An organic radical with 12 nuclei, in a field

An electron spin 1/2 has H = 20 Sᶻ + Σ A S·I (model values, MHz) with 1 × ¹³C (I = 1/2, A = 20), 9 × ²H (I = 1, A = −3) and 2 × ¹H (I = 1/2, A = −8). Bound the lowest energy E at M = Sᶻ + Σ Iᶻ = −7, 0 and 8.

Bounds are rounded outwards (lower ones down, upper ones up), and the pieces' minima and the coefficients in Hψ/ψ are rounded down. Gains and percentages come from the printed bounds.

A star of bonds has no sign problem, so by Perron–Frobenius each group's total spin K is maximal in the lowest state, K = (1/2, 9, 1). Give each a piece A S·K + βSᶻ − μm, with m = Sᶻ + Kᶻ. These sum to H − μM if Σβ = 20 + 2μ, and then E ≥ μM + the sum of their minima. Their lower Breit–Rabi levels are −A/4 − μm − ½√(A²(K+½)² + 2Aβm + β²), or AK/2 ± β/2 − μm in the stretched states m = ±(K+½). With μ = 0, β = (20, 0, 0) gives E ≥ −19.143 − 13.500 − 4.000 = −36.643 at every M.

Barta's bound is E ≥ min Hψ/ψ for any ψ > 0, with the off-diagonal elements made negative. View a group as 2K qubits with n up, and take ψ = Π zⁿ. To the diagonal energy, flip-flops add −Σ|A|z(2K − n)/2 with the electron up, and −Σ|A|n/(2z) with it down.

M = −7. The basis state Sᶻ = −1/2, Kᶻ = (1/2, −6, −1) gives E ≤ −(20 + 20×1/2 + 3×6 + 8×1)/2 = −28. With μ = 0 the minima are:
  A = 20, β = 20, at m = 0: −5 − ½√(20² + 20²) ≥ −19.143
  A = −3, β = 0, at m = −19/2 (stretched): −13.5 + 0 ≥ −13.500
  A = −8, β = 0, at m = −3/2 (stretched): −4 + 0 ≥ −4.000
So E ≥ −19.143 − 13.500 − 4.000 = −36.643. With z = (2.4, 1, 1), Hψ/ψ is at least:
  electron up, Σn = 3: −36.5 + 34n₁, least at (0, 3, 0): −36.5
  electron down, Σn = 4: −22.5 − 14.167n₁, least at (1, 3, 0): −36.667
So E ≥ −36.667 by Barta. Diagonalizing 12 states certifies [−32.6820, −32.6819], with ⟨Kᶻ⟩ ≈ (0.40, −6.16, −0.84).

M = 0. The basis state Sᶻ = −1/2, Kᶻ = (1/2, 1, −1) gives E ≤ −(20 + 20×1/2 − 3×1 + 8×1)/2 = −17.5. With μ = 0.6 the minima are:
  A = 20, β = 7.2, at m = 0: −5 − ½√(20² + 7.2²) ≥ −15.629
  A = −3, β = 12, at m = 1/2: 0.75 − 0.3 − ½√(28.5² − 36 + 12²) ≥ −14.718
  A = −8, β = 2, at m = −1/2: 2 + 0.3 − ½√(12² + 16 + 2²) ≥ −4.104
So E ≥ −15.629 − 14.718 − 4.104 = −34.451. With z = (1.48, 1.48, 1.14), Hψ/ψ is at least:
  electron up, Σn = 10: −41.38 + 24.8n₁ + 0.72n₂ + 0.56n₃, least at (0, 8, 2): −34.5
  electron down, Σn = 11: −22.5 − 16.757n₁ + 0.486n₂ + 0.491n₃, least at (1, 10, 0): −34.397
So E ≥ −34.5 by Barta. Diagonalizing 12 states certifies [−28.0377, −28.0376], with ⟨Kᶻ⟩ ≈ (0.25, 0.36, −0.37).

M = 8. The basis state Sᶻ = 1/2, Kᶻ = (−1/2, 7, 1) gives E ≤ (20 − 20×1/2 − 3×7 − 8×1)/2 = −9.5. With μ = 2 the minima are:
  A = 20, β = −2, at m = 0: −5 − ½√(20² + 2²) ≥ −15.050
  A = −3, β = 21, at m = 15/2: 0.75 − 15 − ½√(28.5² − 945 + 21²) ≥ −23.029
  A = −8, β = 5, at m = 1/2: 2 − 1 − ½√(12² − 40 + 5²) ≥ −4.679
So E ≥ −15.050 − 23.029 − 4.679 + 16 = −26.758. With z = (0.9, 2.7, 1.3), Hψ/ψ is at least:
  electron up, Σn = 18: −69.8 + 19n₁ + 2.55n₂ + 1.2n₃, least at (0, 16, 2): −26.6
  electron down, Σn = 19: −22.5 − 21.112n₁ + 0.944n₂ + 0.923n₃, least at (1, 16, 2): −26.662
So E ≥ −26.662 by Barta. Diagonalizing 11 states certifies [−20.8794, −20.8793], with ⟨Kᶻ⟩ ≈ (−0.06, 7.40, 0.56).

Each bound's distance from the upper end of E's enclosure, relative to that end's gain below the basis state. The last two bounds optimize a log ψ that is quadratic in the n's:
M | gain | pieces | Barta | quadratic, lower | quadratic, upper
−7 | 4.6819 | 85% | 85% | −32.89 (4.4%) | −32.6735 (0.18%)
0 | 10.5376 | 61% | 61% | −28.29 (2.4%) | −28.0323 (0.050%)
8 | 11.3793 | 52% | 51% | −20.900 (0.18%) | −20.8792 (<0.01%)